One electron in CLi₆²³⁺, with neighbouring nuclei 0.8 bohr apart

Nuclei of charges 6, 3, 3, 3, 3, 3 and 3 are fixed with the last six 0.8 bohr from the first, along ±x, ±y and ±z. In atomic units and in the continuum, an electron has h = −∇²/2 − Σ Zₖ/rₖ. Bound its lowest level E.

Final and intermediate bounds are rounded outwards (lower ones down, upper ones up), with distances between nuclei rounded down. Gaps come from the printed bounds.

1. The united atom. With kinetic shares 1/4, 1/8, 1/8, 1/8, 1/8, 1/8, 1/8, h is an average of atoms of charge 24, so E ≥ −24²/2 = −288.

2. One function on each nucleus. With K = (κ² − ∇²)/2, each 1/rₖ is K/κ on e^(−κrₖ) and at most K/(2κ) on its K-orthogonal complement (Coulomb Sturmians). In K's inner product their normalized overlap is S = (1 + κd)e^(−κd) at distance d. So h's nth level is at least −κ²/2 if Σ Zₖ + λₙ ≤ 2κ, where λₙ is the nth largest eigenvalue of SₖₗZₗ.
At κ = 15.1, S is at most 0.0001 (d = 0.8), 0.0001 (d = 0.8√2) and 0.0001 (d = 1.6), and λ₁ is at most the largest row sum with the weights 1, 0.01, 0.01, 0.01, 0.01, 0.01, 0.01:
nucleus 1: 6 + 0.18·0.0001 ≤ 6.001
nuclei 2, 3, 4, 5, 6 and 7: 3 + (6·0.0001 + 0.12·0.0001 + 0.03·0.0001)/0.01 ≤ 3.062
As 24 + 6.001 ≤ 2·15.1, E ≥ −15.1²/2 ≥ −114.01.

3. A ball around each nucleus. For any vector field F, −∇² ≥ div F − F². Take F outward, of size Z(1 − x²) with x = r/a, in disjoint balls of radius a, and zero outside. In a ball that leaves the potential −W, with W ≤ Z²(1 − x²)²/2 + 2Zx/a + Σ Zₖ/(dₖ − ax), summed over the other nuclei at distances dₖ. That sum is convex, so it lies below its chord. The resulting quartic is convex for x ≥ 0.6, and below that x² − x⁴/2 ≥ 0.82x². Outside the balls the attraction is harmonic, so it peaks on a surface, where it's below W. Hence E ≥ −max W.
Nucleus 1, a = 0.4: the chord runs from 18/0.8 = 22.5 to 18/0.4 = 45, so
W ≤ 40.5 + 52.5x − 36x² + 18x⁴ ≤ max(40.5 + 0.6·52.5 − 0.36·29.52, 75) = 75.
Nuclei 2, 3, 4, 5, 6 and 7, a = 0.4: the chord runs from 6/0.8 + 12/1.131 + 3/1.6 ≤ 19.99 to 6/0.4 + 12/0.731 + 3/1.2 ≤ 33.92, so
W ≤ 24.49 + 28.93x − 9x² + 9x⁴/2 ≤ max(24.49 + 0.6·28.93 − 0.36·7.38, 48.92) = 48.92.
So E ≥ −75.

4. A trial state. Put e^(−s) at nucleus 1, with s = 6r. Its kinetic energy is (1/2)·6², and its potential is 6·v(s), with v = 1/s − (1/s + 1)e^(−2s).
Charge 6 at the centre: v = 1.
Charge 18 at distance 0.8: s = 4.8 and v ≥ 0.20825.
So E ≤ (1/2)·6² − 6·(6 + 18·0.20825) ≤ −40.49.

Result: −75 ≤ E ≤ −40.49. Relative to the trial state's total binding, 40.49, the gaps are 611% (united atom), 182% (Sturmians) and 85.2% (balls). The nuclei repel by 108/0.8 + 108/(0.8√2) + 27/1.6 ≥ 247.33, so the total is at least 172.33, above the −18 of separated nuclei.

Second case. Nuclei of charges 6, 3, 3, 3, 3, 3 and 3 are fixed with the last six 1.2 bohr from the first, along ±x, ±y and ±z.

1. The united atom. As in the last case.

2. A ball around each nucleus.
Nucleus 1, a = 0.6: the chord runs from 18/1.2 = 15 to 18/0.6 = 30, so
W ≤ 33 + 35x − 36x² + 18x⁴ ≤ max(33 + 35²/(4·29.52), 50) = 50.
Nuclei 2, 3, 4, 5, 6 and 7, a = 0.6: the chord runs from 6/1.2 + 12/1.697 + 3/2.4 ≤ 13.33 to 6/0.6 + 12/1.097 + 3/1.8 ≤ 22.61, so
W ≤ 17.83 + 19.28x − 9x² + 9x⁴/2 ≤ max(17.83 + 0.6·19.28 − 0.36·7.38, 32.61) = 32.61.
So E ≥ −50.

3. A trial state. Put e^(−s) at nucleus 1, with s = 6r. Its kinetic energy is (1/2)·6², and its potential is 6·v(s), with v = 1/s − (1/s + 1)e^(−2s).
Charge 6 at the centre: v = 1.
Charge 18 at distance 1.2: s = 7.2 and v ≥ 0.13888.
So E ≤ (1/2)·6² − 6·(6 + 18·0.13888) ≤ −32.99.

Result: −50 ≤ E ≤ −32.99. Relative to the trial state's total binding, 32.99, the gaps are 773% (united atom) and 51.6% (balls). The nuclei repel by 108/1.2 + 108/(1.2√2) + 27/2.4 ≥ 164.88, so the total is at least 114.88, above the −18 of separated nuclei.

Third case. Nuclei of charges 6, 3, 3, 3, 3, 3 and 3 are fixed with the last six 3 bohr from the first, along ±x, ±y and ±z.

1. The united atom. As in the last case.

2. A ball around each nucleus.
Nucleus 1, a = 1.5: the chord runs from 18/3 = 6 to 18/1.5 = 12, so
W ≤ 24 + 14x − 36x² + 18x⁴ ≤ max(24 + 14²/(4·29.52), 20) ≤ 25.66.
Nuclei 2, 3, 4, 5, 6 and 7, a = 1.5: the chord runs from 6/3 + 12/4.242 + 3/6 ≤ 5.329 to 6/1.5 + 12/2.742 + 3/4.5 ≤ 9.044, so
W ≤ 9.829 + 7.715x − 9x² + 9x⁴/2 ≤ max(9.829 + 7.715²/(4·7.38), 13.044) ≤ 13.05.
So E ≥ −25.66.

3. A trial state. Put e^(−s) at nucleus 1, with s = 6r. Its kinetic energy is (1/2)·6², and its potential is 6·v(s), with v = 1/s − (1/s + 1)e^(−2s).
Charge 6 at the centre: v = 1.
Charge 18 at distance 3: s = 18 and v ≥ 0.055555.
So E ≤ (1/2)·6² − 6·(6 + 18·0.055555) ≤ −23.99.

Result: −25.66 ≤ E ≤ −23.99. Relative to the trial state's total binding, 23.99, the gaps are 1101% (united atom) and 7.0% (balls). The nuclei repel by 108/3 + 108/(3√2) + 27/6 ≥ 65.95, so the total is at least 40.29, above the −18 of separated nuclei.